Bazley's bounds for two charged anyons with statistics parameter 1/5 in a trap

Two anyons in a plane gain the phase exp(iπα), α = 1/5, on exchange, and their wavefunction vanishes at contact. They have H = ½(p₁² + p₂² + r₁² + r₂²) + V in oscillator units, with V = 2/r at distance r. E is the second level with relative angular momentum −2 + α and an unexcited centre of mass.

Bounds are rounded outwards (lower ones down, upper ones up). Gaps and other percentages come from the printed numbers.

Write the state as f(r) times the free r^(9/5) exp(−r²/4). On f, H = 19/5 + K + V, and means ⟨…⟩ have the weight r^(23/5) exp(−r²/2). Here Krᵏ = k rᵏ − k(k + 18/5) rᵏ⁻², so Kr² = −56/5 + 2r². ⟨Krᵏ⟩ = 0 and ⟨r⟩ = μ = √2 Γ(33/10)/Γ(14/5) ≈ 2.263629 give ⟨r⁻¹⟩ = (5/23)μ, ⟨r²⟩ = 28/5, ⟨r³⟩ = (33/5)μ, ⟨r⁴⟩ = 1064/25 and ⟨r⁵⟩ = (1419/25)μ.

K has eigenfunctions f₀ = 1 and f₁ = 1 − (5/28)r², at 0 and 2, and ⟨f₁²⟩ = ⟨1 − (5/14)r² + (25/784)r⁴⟩ = 1 − 2 + 19/14 = 5/14. If P projects on the first n, Schwarz's inequality gives Bazley's V ≥ P(PV⁻¹P)⁻¹P. K plus this smaller operator is an n × n matrix with all other levels untouched, so its levels are lower bounds. V⁻¹ = r/2 needs
⟨f₀|r|f₀⟩ = ⟨r⟩ = μ
⟨f₀|r|f₁⟩ = ⟨r − (5/28)r³⟩ = μ − (33/28)μ = −(5/28)μ
⟨f₁|r|f₁⟩ = ⟨r − (5/14)r³ + (25/784)r⁵⟩ = μ − (33/14)μ + (1419/784)μ = (355/784)μ.
Normalized, V⁻¹ ≈ [[1.132, −0.3382], [−0.3382, 1.435]], which is inverted before rounding.
For n = 2, inverting and adding K gives [[0.950, 0.224], [0.224, 2.750]], with second eigenvalue 1.85 + √(0.9² + 0.224²) ≈ 2.777 < 4, so E − 19/5 ≥ 2.777.

From above, ⟨1/r − (5/28)r⟩ = (5/23)μ − (5/28)μ = (25/644)μ and ⟨1/r − (5/14)r + (25/784)r³⟩ = (5/23)μ − (5/14)μ + (165/784)μ = (1275/18032)μ give the Ritz matrix [[0.9842, 0.2941], [0.2941, 2.8963]], with second eigenvalue 1.94025 + √(0.95605² + 0.2941²) ≈ 2.941. Here are the bounds on E − 19/5, with gaps relative to V's shift of this level, about 0.865.
n | lower | upper | gap
2 | 2.777 | 2.941 | 19%
3 | 2.838 | 2.875 | 4.3%
4 | 2.852 | 2.869 | 2.0%
8 | 2.8628 | 2.8658 | 0.35%
16 | 2.86488 | 2.86544 | 0.065%
32 | 2.86529 | 2.86541 | 0.014%
The last step divides the gap by 0.065/0.014 ≈ 4.6 ≈ 2^2.2, and 90% of the rest is the lower bound's, measured from the middle of the final enclosure. Even functions miss the cusp f′(0)/f(0) = 10/23. Inner projections and Rayleigh–Ritz on 6 powers of r, odd ones included (20 ms), give 2.8653981423 ≤ E − 19/5 ≤ 2.8653981451. Altogether 6.6653981423 ≤ E ≤ 6.6653981451.